3-state Potts model on the diamond lattice, with J₁ and J₂

The infinite diamond lattice has sites (0,0,0), (1,1,1), repeated with periods (2,2,0), (2,0,2) and (0,2,2), with metric R² = x² + y² + z². Each site has one of 3 colours s, and H = Σ J δ(sᵢ, sⱼ), counting each pair once, with couplings labelled by symmetry class.

class | R² | example | pairs per site
1 | 3 | (0,0,0) to (1,1,1) | 2
2 | 8 | (0,0,0) to (2,2,0) | 6

Bound the ground-state energy per site, E₀, for (J₁, J₂) = (−1, 1), (5, 2), (1, 1) and (−5, 1).

With spatial averages P = ⟨δ(sᵢ, sⱼ)⟩, the energy per site is E = 2J₁P₁ + 6J₂P₂. An inequality that holds in every state of a small cluster can be averaged over all the cluster's symmetry images. That makes it a linear constraint on these moments in any configuration, periodic or not. Below, a, b, c, … are the values on a cluster's sites, in order, and brackets give the classes of their pairs. Each step adds a constraint that the last optimum violates, and minimizes E again. The steps were picked from a wider search, with the final certificate known.

For (−1, 1), E = −2P₁ + 6P₂. Term by term, E ≥ −2 at the moments (P₁, P₂) = (1, 0).
On the triangle a (0,0,0), b (2,2,0), c (1,1,1) [ac, bc in class 1; ab in 2], weights 1, 1, −1 give ⟨Σ N²⟩ = 3 − 4P₁ + 2P₂ ≥ 1, or L₁ = 1 − 2P₁ + P₂ ≥ 0. Here N is the total weight of the sites of one colour, and 3 integers with a given sum have the least Σ N² when as equal as possible. It was −1 at the last optimum; now linear programming gives E ≥ −1 at (1/2, 0).
On the regular tetrahedron a (0,0,0), b (−2,2,0), c (−2,0,2), d (0,2,2) [all pairs in class 2], unit weights give ⟨Σ N²⟩ = 4 + 12P₂ ≥ 4+1+1, or L₂ = −1 + 6P₂ ≥ 0. It was −1; now E ≥ −1/6 at (7/12, 1/6).
On the tetrahedron a (0,0,0), b (2,2,0), c (1,1,1), d (2,0,2) [ac, bc, cd in 1; ab, ad, bd in 2], weights 1, 1, −1, 1 give ⟨Σ N²⟩ = 4 − 6P₁ + 6P₂ ≥ 1+1, or L₃ = 1 − 3P₁ + 3P₂ ≥ 0. It was −1/4; now E ≥ 0 at (1/2, 1/6).
The certificate is E = (2/3)L₂ + (2/3)L₃, in which no term is negative. From above, a search of periodic cells suggests colour 1 where x − z ≡ 0 mod 3; colour 2 for 2; otherwise colour 3 (6-site cell). Per cell 6 of 12 and 6 of 36 pairs are alike, which matches the optimum, so E₀ = 0.
Relative to the ordering energy (a uniformly random configuration’s energy minus this one’s), 4/3, the gap went 150%, 75%, 13%, 0, and dropping one constraint reopens it to 50% (L₂) or 13% (L₃). As P₁ = 1/2 + (1/6)L₂ − (1/3)L₃, any configuration within ε of E₀ has 1/2 − (1/2)ε ≤ P₁ ≤ 1/2 + (1/4)ε.

For (5, 2), E = 10P₁ + 12P₂. With L₁ to L₃, E ≥ 2 at (0, 1/6).
On the sites of L₃, unit weights give ⟨Σ N²⟩ = 4 + 6P₁ + 6P₂ ≥ 4+1+1, or L₄ = −1 + 3P₁ + 3P₂ ≥ 0. It was −1/2; now E ≥ 11/3 at (1/6, 1/6).
On the centred tetrahedron a (0,0,0), b (2,2,0), c (1,1,1), d (2,0,2), e (0,2,2) [ac, bc, cd, ce in 1; ab, ad, ae, bd, be, de in 2], unit weights give ⟨Σ N²⟩ = 5 + 8P₁ + 12P₂ ≥ 4+4+1, or L₅ = −1 + 2P₁ + 3P₂ ≥ 0. It was −1/6; now E ≥ 4 at (0, 1/3).
The certificate is E − 4 = 4L₅ + 2P₁. Take colour 1 where z ≡ 0 mod 3; colour 2 for 1; otherwise colour 3 (6-site cell). Per cell 0 of 12 and 12 of 36 pairs are alike, which matches the optimum, so E₀ = 4.
Relative to the ordering energy, 22/3 − 4 = 10/3, the gap went 60%, 10%, 0, and dropping one constraint reopens it to 10% (L₅). For general couplings the multipliers are 2J₂ on L₅ and 2J₁ − 4J₂ on P₁. Varying J₂ alone, the proof holds for 0 ≤ J₂ ≤ 5/2. Below 0 the structure is beaten by colour 1 where x ≡ 1 mod 2; otherwise colour 2 (2-site cell), with moments (0, 1). Above 5/2 it is beaten by colour 1 where 2x + z ≡ 0, 5 mod 6; colour 2 for 1, 2; otherwise colour 3 (6-site cell), with moments (1/4, 1/6).

For (1, 1), E = 2P₁ + 6P₂. With L₁ to L₅, E ≥ 3/2 at (1/4, 1/6).
The certificate is E − 3/2 = (1/2)L₂ + L₅. Take colour 1 where 2x + z ≡ 0, 5 mod 6; colour 2 for 1, 2; otherwise colour 3 (6-site cell). Per cell 3 of 12 and 6 of 36 pairs are alike, which matches the optimum, so E₀ = 3/2.
Relative to the ordering energy, 8/3 − 3/2 = 7/6, dropping one constraint reopens the gap to 26% (L₂) or 14% (L₅). For general couplings the multipliers are (2J₂ − J₁)/2 on L₂ and J₁ on L₅. Varying J₂ alone, the proof holds for J₂ ≥ 1/2. Below 1/2 the structure is beaten by colour 1 where z ≡ 0 mod 3; colour 2 for 1; otherwise colour 3 (6-site cell), with moments (0, 1/3).

For (−5, 1), E = −10P₁ + 6P₂. With L₁ to L₅, E ≥ −14/3 at (2/3, 1/3).
On the sites of L₅, weights 1, 1, −2, 1, 1 give ⟨Σ N²⟩ = 8 − 16P₁ + 12P₂ ≥ 1+1, or L₆ = 3 − 8P₁ + 6P₂ ≥ 0. It was −1/3; now E ≥ −9/2 at (3/4, 1/2).
The certificate is E + 9/2 = 3L₁ + (1/2)L₆. Take colour 1 where x + y − z ≡ 0, 1 mod 8; otherwise colour 2 (4-site cell). Per cell 6 of 8 and 12 of 24 pairs are alike, which matches the optimum, so E₀ = −9/2.
Relative to the ordering energy, −4/3 + 9/2 = 19/6, the gap went 5.3%, 0, and dropping one constraint reopens it to 16% (L₁) or 5.3% (L₆). The simpler choice of colour 1 everywhere has moments (1, 1), so the certificate's nonzero term is L₆ = 1, and it lies (1/2)·1 = 1/2 above the lower bound.

The searches whose results were kept took 0.02 s, with candidate clusters and inequalities already listed.